Which excitation classes a density-matrix bound needs: fluoroethylene (H₂CCHF), (6e, 6o)

The model geometry is planar Cs, with these bond lengths in Å: C1–C2 1.31; C2–F 1.34; C1–H1 1.08; C1–H2 1.07; C2–H3 1.08. Angles: F–C2–C1 122°, H1–C1–C2 121°, H2–C1–C2 121°, H3–C2–C1 126°. Dihedral: H1–C1–C2–F 0°. H is the Coulomb Hamiltonian of 6 electrons in the 6 natural orbitals of a ¹A′ CASSCF/def2-SVP solution, with 9 inner orbitals (8 a′, 1 a″) kept full. This finite model is defined by its integrals in double precision, and its lower bounds say nothing about the continuum.

Orbitals (Cs labels; main atomic weights):
1 (a′): σ(C1–H2); H2 1s 40%, C1 2p 32%
2 (a′): σ(C1–H1); C1 2p 49%, H1 1s 39%
3 (a″): π(C1–C2); C1 2p 53%, C2 2p 45%
4 (a″): π*(C1–C2); C2 2p 49%, C1 2p 47%
5 (a′): σ*(C1–H1, C1–H2); H1 1s 30%, C1 2s 28%, H2 1s 23%
6 (a′): σ*(C1–H1, C1–H2); C1 2p 37%, H2 1s 30%

The determinant Φ with occupations |222000⟩ lies at −176.7460 hartree. E is H's lowest singlet eigenvalue, in millihartree (mEh) from there, and −E will be called the correlation energy. If operators are sorted by whether each index is filled or empty in Φ, which classes tighten the lower bound?

Energy bounds are rounded outwards (lower ones down, upper ones up). The gaps and percentages that follow come from the printed numbers.

⟨H⟩ is linear in the one- and two-electron density matrices (the moments), so its minimum under conditions that every state obeys is a lower bound, here certified in interval arithmetic. The minimizing moments are called the optimum. With annihilators a, occupations n = a†a and their total N, ⟨B†B⟩ ≥ 0 for any linear combination B of monomials aa (D), a†a† (Q) or a†a (G). For aaa (T1) or a†aa (T2), the three-electron terms cancel in ⟨B†B + BB†⟩ ≥ 0. The moments are spin-invariant, and obey the sum rules ⟨X(N − 6)⟩ = ⟨XS_z⟩ = 0 for X = 1 or a†a.

Full CI (95 ¹A′ functions) gives a state Ψ with the leading weights |222000⟩ 0.945, |220200⟩ 0.035, |022020⟩ 0.0024, |112011⟩ 0.0024, |202020⟩ 0.0022, |202002⟩ 0.0021 and occupations 1.982, 1.981, 1.925, 0.076, 0.020, 0.017. Ψ proves E ≤ −66.7380 and is numerically exact, so a lower bound's gap to that is its own slack. DQG gives E ≥ −71.55 in 0.07 s, a gap of 4.812 mEh, or 7.2% of the correlation energy.

Write o for an annihilator on the filled orbitals 1, 2 and 3, and v for one on the empty 4, 5 and 6. The column Φ has ⟨B†B⟩, or ⟨B†B + BB†⟩, in Φ for a monomial B on distinct spin orbitals. Moments are uncertified. Barring one class of monomials from the B of DQG gives:
class | monomials | Φ | E ≥ without it | factor on the gap
oo (D) | C(6,2) = 15 | 1 | −73.56 | ×1.42
ov (D) | 6×6 = 36 | 0 | −71.90 | ×1.07
vv (D) | C(6,2) = 15 | 0 | −73.58 | ×1.42
o†o† (Q) | C(6,2) = 15 | 0 | −73.74 | ×1.46
o†v† (Q) | 6×6 = 36 | 0 | −71.94 | ×1.08
v†v† (Q) | C(6,2) = 15 | 1 | −73.74 | ×1.46
o†o (G) | 6×6 = 36 | 0 | −78.42 | ×2.43
o†v (G) | 6×6 = 36 | 0 | −206.4 | ×29.0
v†o (G) | 6×6 = 36 | 1 | −206.3 | ×29.0
v†v (G) | 6×6 = 36 | 0 | −78.58 | ×2.46

Without vv, the optimum violates D, for example on orbitals 3 [π(C1–C2)], 4 [π*(C1–C2)] and 6 [σ*(C1–H1, C1–H2)]. Take B₁ = a₃↓a₃↑, B₂ = a₄↓a₄↑ and B₃ = a₆↓a₆↑.
rounded mean of | Ψ | optimum
B₁†B₁ = n₃↑n₃↓ | 0.960 | 0.959
B₂†B₂ = n₄↑n₄↓ | 0.036 | 0.039
B₃†B₃ = n₆↑n₆↓ | 0.004 | 0.003
B₁†B₂ = a†₃↑a†₃↓a₄↓a₄↑ | −0.184 | −0.192
B₁†B₃ = a†₃↑a†₃↓a₆↓a₆↑ | −0.003 | −0.027
B₂†B₃ = a†₄↑a†₄↓a₆↓a₆↑ | 0.001 | −0.007
For B = B₁ + 4B₂ + 4B₃, the last column gives ⟨B†B⟩ = 0.959 + 16×0.039 + 16×0.003 − 8×0.192 − 8×0.027 − 32×0.007 = −0.345, against 0.136 in Ψ.

Without o†o†, the optimum violates Q, for example on orbitals 1 [σ(C1–H2)], 3 [π(C1–C2)] and 4 [π*(C1–C2)]. Take B₁ = a†₄↑a†₄↓, B₂ = a†₃↑a†₃↓ and B₃ = a†₁↑a†₁↓.
rounded mean of | Ψ | optimum
B₁†B₁ = (1−n₄↑)(1−n₄↓) = 1 − n₄↑ − n₄↓ + n₄↑n₄↓ | 0.960 | 0.958
B₂†B₂ = (1−n₃↑)(1−n₃↓) = 1 − n₃↑ − n₃↓ + n₃↑n₃↓ | 0.035 | 0.039
B₃†B₃ = (1−n₁↑)(1−n₁↓) = 1 − n₁↑ − n₁↓ + n₁↑n₁↓ | 0.006 | 0.006
B₁†B₂ = a₄↓a₄↑a†₃↑a†₃↓ = a†₃↑a†₃↓a₄↓a₄↑ | −0.184 | −0.191
B₁†B₃ = a₄↓a₄↑a†₁↑a†₁↓ = a†₁↑a†₁↓a₄↓a₄↑ | −0.016 | −0.045
B₂†B₃ = a₃↓a₃↑a†₁↑a†₁↓ = a†₁↑a†₁↓a₃↓a₃↑ | 0.003 | −0.004
For B = B₁ + 3B₂ + 3B₃, the last column gives ⟨B†B⟩ = 0.958 + 9×0.039 + 9×0.006 − 6×0.191 − 6×0.045 − 18×0.004 = −0.125, against 0.183 in Ψ.

Without o†v, the optimum violates G, for example on orbitals 1 [σ(C1–H2)], 2 [σ(C1–H1)], 3 [π(C1–C2)], 4 [π*(C1–C2)] and 5, 6 [σ*(C1–H1, C1–H2)]. Take B₁ = a†₄↑a₃↑, B₂ = a†₆↑a₂↑ and B₃ = a†₁↑a₅↑.
rounded mean of | Ψ | optimum
B₁†B₁ = n₃↑(1−n₄↑) = n₃↑ − n₃↑n₄↑ | 0.961 | 0.957
B₂†B₂ = n₂↑(1−n₆↑) = n₂↑ − n₂↑n₆↑ | 0.987 | 0.957
B₃†B₃ = (1−n₁↑)n₅↑ = n₅↑ − n₁↑n₅↑ | 0.006 | 0.043
B₁†B₂ = a†₃↑a₄↑a†₆↑a₂↑ = −a†₃↑a†₆↑a₄↑a₂↑ | −0.006 | 0.000
B₁†B₃ = a†₃↑a₄↑a†₁↑a₅↑ = −a†₁↑a†₃↑a₅↑a₄↑ | −0.006 | −0.174
B₂†B₃ = a†₂↑a₆↑a†₁↑a₅↑ = a†₁↑a†₂↑a₆↑a₅↑ | 0.014 | 0.202
For B = B₁ − B₂ + 4B₃, the last column gives ⟨B†B⟩ = 0.957 + 0.957 + 16×0.043 − 2×0.000 − 8×0.174 − 8×0.202 = −0.406, against 1.896 in Ψ.

Now add one three-index class to DQG. An eigenvalue is the least value of a condition's mean square over B with coefficients of norm 1, here at the DQG optimum (– if above −10⁻⁵).
class | monomials | Φ | eigenvalue | E ≥ | gap closed
ooo (T1) | C(6,3) = 20 | 1 | – | −71.55 | 0%
oov (T1) | C(6,2)×6 = 90 | 0 | −0.0025 | −68.585 | 62%
ovv (T1) | 6×C(6,2) = 90 | 0 | −0.0034 | −69.36 | 46%
vvv (T1) | C(6,3) = 20 | 1 | – | −71.55 | 0%
o†oo (T2) | 6×C(6,2) = 90 | 0 | −0.00065 | −71.50 | 1.0%
o†ov (T2) | 6×6×6 = 216 | 0 | −0.0030 | −68.85 | 56%
o†vv (T2) | 6×C(6,2) = 90 | 1 | – | −71.55 | 0%
v†oo (T2) | 6×C(6,2) = 90 | 1 | – | −71.55 | 0%
v†ov (T2) | 6×6×6 = 216 | 0 | −0.0033 | −69.30 | 47%
v†vv (T2) | 6×C(6,2) = 90 | 0 | −0.00076 | −71.46 | 1.9%

Within oov, the DQG optimum violates T1, for example on orbitals 1 [σ(C1–H2)], 3 [π(C1–C2)], 4 [π*(C1–C2)] and 5 [σ*(C1–H1, C1–H2)]. Take B₁ = a₅↑a₃↓a₃↑ and B₂ = a₄↑a₃↑a₁↓ (braces are anticommutators).
rounded mean of | Ψ | DQG
{B₁†, B₁} = n₃↑n₃↓n₅↑ + (1−n₃↑)(1−n₃↓)(1−n₅↑) = 1 − n₃↑ − n₃↓ − n₅↑ + n₃↑n₃↓ + n₃↑n₅↑ + n₃↓n₅↑ | 0.0432 | 0.0443
{B₂†, B₂} = n₁↓n₃↑n₄↑ + (1−n₁↓)(1−n₃↑)(1−n₄↑) | 0.0012 | 0.0002
{B₁†, B₂} = −[n₃↑ + (1−n₃↑)]a†₃↓a†₅↑a₄↑a₁↓ = −a†₃↓a†₅↑a₄↑a₁↓ | 0.0051 | 0.0082
In the last column the cross term's size exceeds the Cauchy–Schwarz limit √(0.0443×0.0002) = 0.0030. For B = B₁ − 4B₂, ⟨B†B + BB†⟩ = 0.0443 + 16×0.0002 − 8×0.0082 = −0.0181, against 0.0216 in Ψ. Alone, this 2×2 block gives E ≥ −71.40, closing 3.1% of the gap.

Two classes in the same B also bring their cross terms. The best six of the 21 pairs within T1 or T2:
pair | their separate shares | E ≥ | gap closed
oov with ovv | 62% and 46% | −67.894 | 76%
o†ov with v†ov | 56% and 47% | −67.911 | 76%
o†ov with v†vv | 56% and 1.9% | −68.048 | 73%
o†oo with v†ov | 1.0% and 47% | −68.082 | 72%
oov with vvv | 62% and 0% | −68.201 | 70%
ovv with ooo | 46% and 0% | −68.221 | 69%

Across oov and ovv, the DQG optimum violates T1, for example on orbitals 3 [π(C1–C2)] and 4 [π*(C1–C2)]. Take B₁ = a₄↓a₄↑a₃↑ and B₂ = a₄↑a₃↓a₃↑.
rounded mean of | Ψ | DQG
{B₁†, B₁} = n₃↑n₄↑n₄↓ + (1−n₃↑)(1−n₄↑)(1−n₄↓) = 1 − n₃↑ − n₄↑ − n₄↓ + n₃↑n₄↑ + n₃↑n₄↓ + n₄↑n₄↓ | 0.00041 | 0.00047
{B₂†, B₂} = n₃↑n₃↓n₄↑ + (1−n₃↑)(1−n₃↓)(1−n₄↑) | 0.00041 | −0.00002
{B₁†, B₂} = −[n₃↑n₄↑ − (1−n₃↑)(1−n₄↑)]a†₄↓a₃↓ = (1 − n₃↑ − n₄↑)a†₄↓a₃↓ | 0.00000 | 0.00027
The last column's −0.00002 for B₂ is already impossible, and the cross term makes it worse. For B = B₁ − 2B₂, ⟨B†B + BB†⟩ = 0.00047 − 4×0.00002 − 4×0.00027 = −0.00069, against 0.00205 in Ψ. Alone, this 2×2 block gives E ≥ −71.53, closing 0.4% of the gap.

Across o†ov and v†ov, the DQG optimum violates T2, for example on orbitals 2 [σ(C1–H1)] and 5, 6 [σ*(C1–H1, C1–H2)]. Take B₁ = a†₂↓a₅↑a₂↑, B₂ = a†₆↓a₆↑a₂↑ and B₃ = a†₂↓a₆↑a₂↑.
rounded mean of | Ψ | DQG
{B₁†, B₁} = n₂↑(1−n₂↓)n₅↑ + (1−n₂↑)n₂↓(1−n₅↑) = n₂↓ − n₂↑n₂↓ + n₂↑n₅↑ − n₂↓n₅↑ | 0.002893 | 0.001828
{B₂†, B₂} = n₂↑n₆↑(1−n₆↓) + (1−n₂↑)(1−n₆↑)n₆↓ | 0.003032 | 0.001823
{B₃†, B₃} = n₂↑(1−n₂↓)n₆↑ + (1−n₂↑)n₂↓(1−n₆↑) | 0.001419 | 0.000279
{B₁†, B₂} = [n₂↑ + (1−n₂↑)]a†₅↑a†₆↓a₆↑a₂↓ = a†₅↑a†₆↓a₆↑a₂↓ | −0.000014 | 0.000094
{B₁†, B₃} = [n₂↑(1−n₂↓) − (1−n₂↑)n₂↓]a†₅↑a₆↑ = (n₂↑ − n₂↓)a†₅↑a₆↑ | 0.000602 | 0.000720
{B₂†, B₃} = −[n₂↑n₆↑ − (1−n₂↑)(1−n₆↑)]a†₂↓a₆↓ = (1 − n₂↑ − n₆↑)a†₂↓a₆↓ | 0.000025 | 0.000206
For B = 3B₁ + B₂ − 8B₃, the last column gives ⟨B†B + BB†⟩ = 9×0.001828 + 0.001823 + 64×0.000279 + 6×0.000094 − 48×0.000720 − 16×0.000206 = −0.001161, against 0.090505 in Ψ. Alone, this 3×3 block gains next to nothing.

From the best pair, classes are added according to the eigenvalue that they expose at the last optimum.
added | eigenvalue | spin-adapted operators | E ≥ | gap over −E | DQG gap closed | seconds
oov, ovv | −0.0034 | 72 | −67.894 | 1.7% | 76% | 0.1
ooo | −0.00086 | 81 | −67.571 | 1.2% | 83% | 0.1
o†ov | −0.00051 | 162 | −67.447 | 1.1% | 85% | 0.2
v†oo | −0.00024 | 198 | −67.367 | 0.94% | 87% | 0.2
v†vv | −0.00020 | 234 | −67.199 | 0.69% | 90% | 0.2
v†ov | −0.00038 | 315 | −66.965 | 0.34% | 95% | 0.4
o†oo | −0.00007 | 351 | −66.8900 | 0.23% | 97% | 0.5
o†vv | −0.00004 | 387 | −66.8213 | 0.12% | 98% | 0.6
vvv | not calculated | 396 | −66.8212 | 0.12% | 98% | 0.7

With 18% of the operators, oov and ovv bring 77% of what all of T1 and T2 bring.